Exact dimer ground states of a spin-(3/2, 3/2, ½, ½) chain with two dimers per cell

Each cell n ∈ ℤ has spins aₙ, bₙ, cₙ and dₙ of lengths 3/2, 3/2, ½ and ½ (ħ = 1), in that order. With Tₙ = aₙ + bₙ and Uₙ = cₙ + dₙ,

H = D + λV, D = Σₙ [0.5 Tₙ² + Uₙ²], V = Σₙ [cₙ·Tₙ + aₙ·Uₙ + aₙ₊₁·Uₙ].

Singlets on these dimers have energy 0. Bracket the range −λ₋ ≤ λ ≤ λ₊ in which no state is lower.

Bounds are rounded outwards (lower ones down, upper ones up), but values after ≈ are rounded to the nearest. Percentages come from the printed bounds.

If C is a spin, or a sum of spins, outside a dimer of total spin T, and has length at most ℓ, then −r T²/2 ≤ C·T ≤ ℓ T²/2, with r = 1 for ℓ = ½ and ℓ + 1 otherwise, the triplet being the worst case. H ≥ 0 as long as each dimer's term in D pays for its terms in λV.

For λ > 0, the terms of V, grouped by dimer, obey cₙ·Tₙ ≥ −Tₙ²/2 and (aₙ + aₙ₊₁)·Uₙ ≥ −4 Uₙ²/2, so λ₊ ≥ 1/2. H is also the sum of the translates of

0.5 T₂² + 0.45 U₁² + 0.55 U₂² + λ[c₂·T₂ + a₂·U₂ + a₂·U₁],

which on c₁…d₂ first turns negative at |λ| = 1.0500 for total spin 0, 0.6648 for 1, 0.6768 for 2 and 1.5275 for 3 (and no sooner for any other), so λ₊ ≥ 0.664.

Any state with ⟨λV⟩ < 0 wins once |λ| > ⟨D⟩/|⟨V⟩|. Trial states that gained little or nothing are left out. As a product state that repeats every two cells, couple b₁ + c₁ (spin 2) with a₁ to total spin ½, pointing up, so that ⟨a₁·b₁⟩ = −27/8, ⟨a₁·c₁⟩ = −9/8, ⟨bᶻ₁⟩ = 3/4, ⟨cᶻ₁⟩ = 1/4 and ⟨aᶻ₁⟩ = −1/2; couple d₁ + b₂ (spin 2) with a₂ to total spin ½, pointing up, so that ⟨d₁·a₂⟩ = −9/8, ⟨a₂·b₂⟩ = −27/8, ⟨dᶻ₁⟩ = 1/4, ⟨bᶻ₂⟩ = 3/4 and ⟨aᶻ₂⟩ = −1/2; couple c₂ with d₂ to a singlet, so that ⟨c₂·d₂⟩ = −3/4. Per cell this has ⟨D⟩ = 19/16 and ⟨V⟩ = −23/16, so λ₊ ≤ 19/23 ≈ 0.8261. The best state of a finite run, with singlets elsewhere, gives λ₊ ≤ 0.7292 on a₁…b₂ (total spin 1) and 0.7203 on a₁…d₂ (1). Matrix-product states of bond dimension χ give λ₊ ≤ 2.6611/3.7293 ≤ 0.7136 (χ = 8). The shares printed above for c₁…d₂ are rounded, so its optimized bound below is higher. Sharing each term among its copies in a cluster, equally or optimally, gives these lower bounds on λ₊:

best cluster tried of each length | equal shares | optimized | short of 0.7136 by | time
a₁…a₂ | 0.570 | 0.570 | 20% | 0.03 s
c₁…d₂ | 0.628 | 0.666 | 6.7% | 0.03 s
c₁…a₃ | 0.443 | 0.6699 | 6.1% | 0.08 s
a₁…d₂ | 0.499 | 0.677 | 5.1% | 0.8 s
d₁…d₃ | 0.499 | 0.677 | 5.1% | 3 s

So 0.677 ≤ λ₊ ≤ 0.7136. The lower bound comes from the row a₁…d₂, and the upper from the state with χ = 8, by separate certificates that are not printed.

For λ < 0, the terms of −V, grouped by dimer, obey −cₙ·Tₙ ≥ −(1/2) Tₙ²/2 and −(aₙ + aₙ₊₁)·Uₙ ≥ −3 Uₙ²/2, so λ₋ ≥ 2/3. H is also the sum of the translates of

0.5 T₂² + 0.5 U₁² + 0.5 U₂² + λ[c₂·T₂ + a₂·U₂ + a₂·U₁],

which on c₁…d₂ first turns negative at |λ| = 0.9317 for total spin 1, 0.8714 for 2, 1.0871 for 3 and 1.3982 for 4 (and no sooner for any other), so λ₋ ≥ 0.871.

As a product state that repeats every cell, point a₁, c₁, d₁ up and b₁ down. Per cell this has ⟨D⟩ = 7/2 and ⟨V⟩ = 3, so λ₋ ≤ 7/6 ≈ 1.1667. Finite runs give λ₋ ≤ 0.9984 on a₁…b₂ (total spin 1) and 0.9851 on a₁…d₂ (1). Matrix-product states give λ₋ ≤ 2.5513/2.8138 ≤ 0.9068 (χ = 4) and 2.4378/2.7134 ≤ 0.8985 (χ = 8). The shares printed above for c₁…d₂ are rounded, so its optimized bound below is higher. Clusters give these lower bounds on λ₋:

best cluster tried of each length | equal shares | optimized | short of 0.8985 by | time
a₁…a₂ | 0.833 | 0.833 | 7.3% | 0.03 s
c₁…d₂ | 0.871 | 0.875 | 2.6% | 0.04 s
c₁…a₃ | 0.644 | 0.875 | 2.6% | 0.1 s
a₁…d₂ | 0.655 | 0.882 | 1.8% | 1 s
d₁…d₃ | 0.655 | 0.882 | 1.8% | 3 s

So 0.882 ≤ λ₋ ≤ 0.8985. The lower bound comes from the row a₁…d₂, and the upper from the state with χ = 8, by separate certificates that are not printed.